Torsional levels of 2-(methylthio)pyridine

Let φ be the N–C–S–C dihedral angle of 2-(methylthio)pyridine (SMILES CSc1ccccn1). In cm⁻¹, on 2π-periodic functions,

H = −(d/dφ)F(d/dφ) + V, F = 0.637 − 0.007 cos φ,
V = 1129 − 468 cos φ − 686 cos 2φ + 88 cos 3φ − 45 cos 4φ − 18 cos 5φ.

V was fitted to MP2/def2-TZVP energies along a relaxed scan (rms error 10 cm⁻¹), and F to the inverse reduced moment of inertia; the rounded numbers define H. Let E₀ < E₁ < … be the levels whose states are even in φ. Bound the ground level E₀ and the spacings above it, and find what they prove about the shape of 2-(methylthio)pyridine. All claims are about this model, not about experiment.

Bounds, including derived ones, the tabulated min U and any figure marked "at least", are rounded outwards (lower ones down, upper ones up). Percentages come from the printed numbers.

Between 0° and 180°, V peaks at 107° (1904.1). The well at 0° has V = 0.000 and V″ = 3590.00, so its harmonic quantum is √(2·0.630000·3590.00) = 67.256 and its harmonic ground level 33.628. The well at 180° has V = 796.000 and V″ = 3338.00, so its harmonic quantum is √(2·0.644000·3338.00) = 65.569 and its harmonic ground level 828.785.

For any S(φ), Barta's inequality with exp S gives E₀ ≥ min U, where U = V − (FS′)′ − FS′². A cosine series S makes U a polynomial in cos φ, whose minimum is checked by Sturm's theorem.

S = 49.1 cos φ gives U ≈ 361.16 − 432.50 cos φ + 81.50 cos 2φ + 83.78 cos 3φ − 45.00 cos 4φ − 18.00 cos 5φ, with the minima 30.93 at 0°, 33.87 at 60° and 764 at 180°.

S = 37.09565 cos φ + 3.95378 cos 2φ gives a U with the minima 33.33379 at 0°, 33.33377 at 10° and 782 at 180°.

S = 54.731658 cos φ − 3.11013 cos 2φ + 1.1801693 cos 3φ gives a U with the minima 33.334977 at 0°, 33.334978 at 10° and 33.476768 at 122°.

cosines in S | best min U found | distance to the upper bound 33.335206, relative to the zero-point energy 33.3 | time
1 | 30.9 | 7.3% | 70 ms
2 | 33.3337 | 0.0045% | 100 ms
3 | 33.33497 | 0.00071% | 200 ms

Excited levels need another argument. Keep cos mφ for m ≤ M. Within the omitted waves H ≥ 0.63m², and only the first 5 of them couple back, so a finite matrix bounds every level from below. That floor passes E₇ only from m ≈ √(828.6/0.63) = 36.3. The upper ends are Ritz values, and the results after this table use M = 56. Rows that would repeat the one above are left out.

M | E₀ | E₇ | time
16 | [−60, 34] | [304, 1137] | 10 ms
24 | [33.326, 33.338] | [493, 954] | 20 ms
32 | [33.335204, 33.335207] | [669, 829] | 30 ms
40 | [33.335205, 33.335206] | [799, 829] | 40 ms
48 | [33.335205, 33.335206] | [828.563043, 828.563044] | 60 ms

In this table Barta's bound with 3 cosines is passed at M = 32. The lowest harmonic level, 33.628, is too high by at least 0.29.

With E₁ in [164.3056, 164.3057], the spacing E₁ − E₀ is 130.97 to 130.98. The same truncation works in the other sector, where the bounds are subtracted before rounding. Among sin mφ, the lowest level is 66.075 to 66.076 above E₀. E₀ is about 1870.8 below the lowest peak, at 107°.

Which levels belong to the well at 180°? A Ritz vector's residual, over the certified distance to the neighbouring levels, bounds the error in any probability (Davis–Kahan), here by 4×10⁻⁵. The weights from 107° to 180°, with its symmetric images, are:

level | energy | weight
E₀ | [33.335205, 33.335206] | ≤ 0.001
E₁ | [164.3056, 164.3057] | ≤ 0.001
E₂ | [290.5695, 290.5696] | ≤ 0.001
E₃ | [412.1755, 412.1756] | ≤ 0.001
E₄ | [529.1981, 529.1982] | ≤ 0.001
E₅ | [641.7414, 641.7415] | ≤ 0.001
E₆ | [749.9411, 749.9412] | ≤ 0.001
E₇ | [828.563043, 828.563044] | ≥ 0.999

So E₇ is the first of these levels to lie mostly in that range, and it is below the well's rim, 1904.1. That conformer of 2-(methylthio)pyridine is 795.22 to 795.23 cm⁻¹ above the ground level. Against the well at 0°, the minima alone would say 796.00, and the harmonic levels 795.16.

Gaps and ratios use the printed bounds unless stated. Intermediate decimals and uncertified values are each rounded from full precision.